Certifying the spin gap of an acyclic C₁₁H₁₃ anion in the Hubbard model

The neutral parent is C₁₁H₁₃, with the SMILES [CH2]C(=C)C(C=C)=CC(=C)C=C. Its 11 carbons, numbered in that order, have one π orbital each, and the 10 bonds are 1–2–3, 4–5–6, 7–8–9, 10–11, 2–4, 4–7 and 8–10. The Hamiltonian is H = −t Σ hᵢⱼ + U Σ nᵢ↑nᵢ↓, where hᵢⱼ = Σσ (c†ᵢσ cⱼσ + h.c.) hops along a bond. Here t = 1 and U = 2, so energies are in units of t.

For 12 π electrons in this finite lattice model, E(S) is the lowest energy with total spin S. Which spin lies lowest, and by how much?

Bounds are rounded outwards (lower ones down, upper ones up). Gaps and ratios come from the rounded numbers.

The Hückel levels are ±2.169, ±1.748, ±1.200, ±0.806, ±0.386 and 0, so 12 free electrons close a shell below a gap of 0.386. Atom by atom, the frontier orbitals are (0.71, 0, −0.71, 0, 0, 0, 0, 0, 0, 0, 0) at 0 and (0.20, −0.08, 0.20, −0.36, −0.16, 0.43, 0.38, 0.22, −0.56, 0.10, −0.25) at 0.386. The table has the first four of the six possible spins.

S | multiplets | free electrons | E(S) ≤ (Lanczos vector)
0 | 60,984 | −12.62 | −6.8283
1 | 98,010 | −12.23 | −6.8373
2 | 45,375 | −11.04 | −6.0512
3 | 8,470 | −9.03 | −4.7852

The trial states suggest Δ = E(0) − E(1) ≈ 0.0090, but a positive lower bound on Δ needs a lower bound on E(0) above −6.8373. We minimize ⟨H⟩ over moments for which ⟨A†B⟩ is a positive semidefinite matrix, and verify the dual solution in interval arithmetic. The sector enters as ⟨A†Z⟩ = 0 for Z = Σnᵢ − 12 and the total Sᶻ − S and S⁺, which annihilate a multiplet's top state. Moments are averaged over the symmetry (1↔3). Rung 0 draws A and B from 1, cᵢσ, nᵢ, nᵢ↑nᵢ↓, cᵢ↑cᵢ↓ and the spins Sᵢ, and each later rung adds a family, all together with adjoints, spin-rotated images and i ↔ j.

rung | added | moments | seconds | E(0) ≥ | E(1) ≥ | Δ ≥ | Δ ≤
0 | – | 341 and 625 | 1.0 | −10.6180 | −10.2325 | −3.7807 | 3.4042
1 | nᵢ↓cᵢ↑ on the 11 atoms | 478 and 899 | 1.4 | −7.5527 | −7.3211 | −0.7154 | 0.4928
2 | Sᶻᵢcⱼ↑ + S⁻ᵢcⱼ↓ on the 10 bonds | 907 and 1788 | 5.0 | −7.1866 | −7.0359 | −0.3493 | 0.2076
3 | Sᶻᵢcₖ↑ + S⁻ᵢcₖ↓ on the 12 pairs i, k two bonds apart | 1704 and 3551 | 32 | −7.0558 | −6.9642 | −0.2185 | 0.1359

No rung proves Δ > 0: the last leaves 0.2275 between the bounds on E(0), which is 25 times the expected gap. The differences of each rung's two lower bounds, −0.2316, −0.1507 and −0.0916 from rung 1 on, are only estimates, and rungs 1, 2 and 3 have the sign opposite to the trial states'.

Fixing Sᶻ = 0 alone could never prove this order, since the triplet has such a component too. At rung 2 the bound with no condition on the spin is −7.1866, against −7.1866 for S = 0.

Some uncertified moments at rung 3, beside the symmetry-averaged trial states', are:

moment | S = 0, optimum | S = 0, trial | S = 1, optimum | S = 1, trial
⟨Sᶻ₁⟩ | 0.000 | 0.000 | 0.292 | 0.310
⟨Sᶻ₂⟩ | 0.000 | 0.000 | −0.044 | −0.060
⟨Sᶻ₄⟩ | 0.000 | 0.000 | 0.051 | 0.061
⟨Sᶻ₅⟩ | 0.000 | 0.000 | −0.007 | −0.019
⟨Sᶻ₆⟩ | 0.000 | 0.000 | 0.087 | 0.093
⟨Sᶻ₇⟩ | 0.000 | 0.000 | 0.084 | 0.081
⟨Sᶻ₈⟩ | 0.000 | 0.000 | −0.010 | −0.022
⟨Sᶻ₉⟩ | 0.000 | 0.000 | 0.217 | 0.235
⟨h₁₂⟩ | 1.174 | 1.195 | 1.143 | 1.157
⟨h₂₄⟩ | 0.793 | 0.765 | 0.838 | 0.823
⟨h₄₅⟩ | 0.945 | 0.819 | 0.958 | 0.932
⟨h₄₇⟩ | 1.213 | 1.375 | 1.133 | 1.140
⟨h₅₆⟩ | 1.518 | 1.626 | 1.506 | 1.540
⟨h₇₈⟩ | 1.009 | 0.871 | 1.029 | 1.059
⟨h₈₉⟩ | 1.267 | 1.452 | 1.214 | 1.229
⟨h₈,₁₀⟩ | 0.840 | 0.761 | 0.857 | 0.799
electrons per orbital at −0.386 | 1.876 | 1.834 | 1.840 | 1.902
electrons per orbital at 0.000 | 1.271 | 1.886 | 1.034 | 1.000
electrons per orbital at 0.386 | 0.720 | 0.208 | 0.948 | 1.024
electrons per orbital at 0.806 | 0.140 | 0.115 | 0.179 | 0.115

For other values of U the first rungs give these lower bounds on Δ.

U | E(1) ≤ | E(0) ≤ | difference | rung 1 | rung 2
1 | −9.335 | −9.488 | −0.153 | −0.418 | −0.247
4 | −2.801 | −2.734 | 0.067 | −1.189 | −0.574
8 | 3.137 | 3.190 | 0.053 | −1.593 | −0.745
16 | 12.419 | 12.451 | 0.032 | −1.764 | −0.778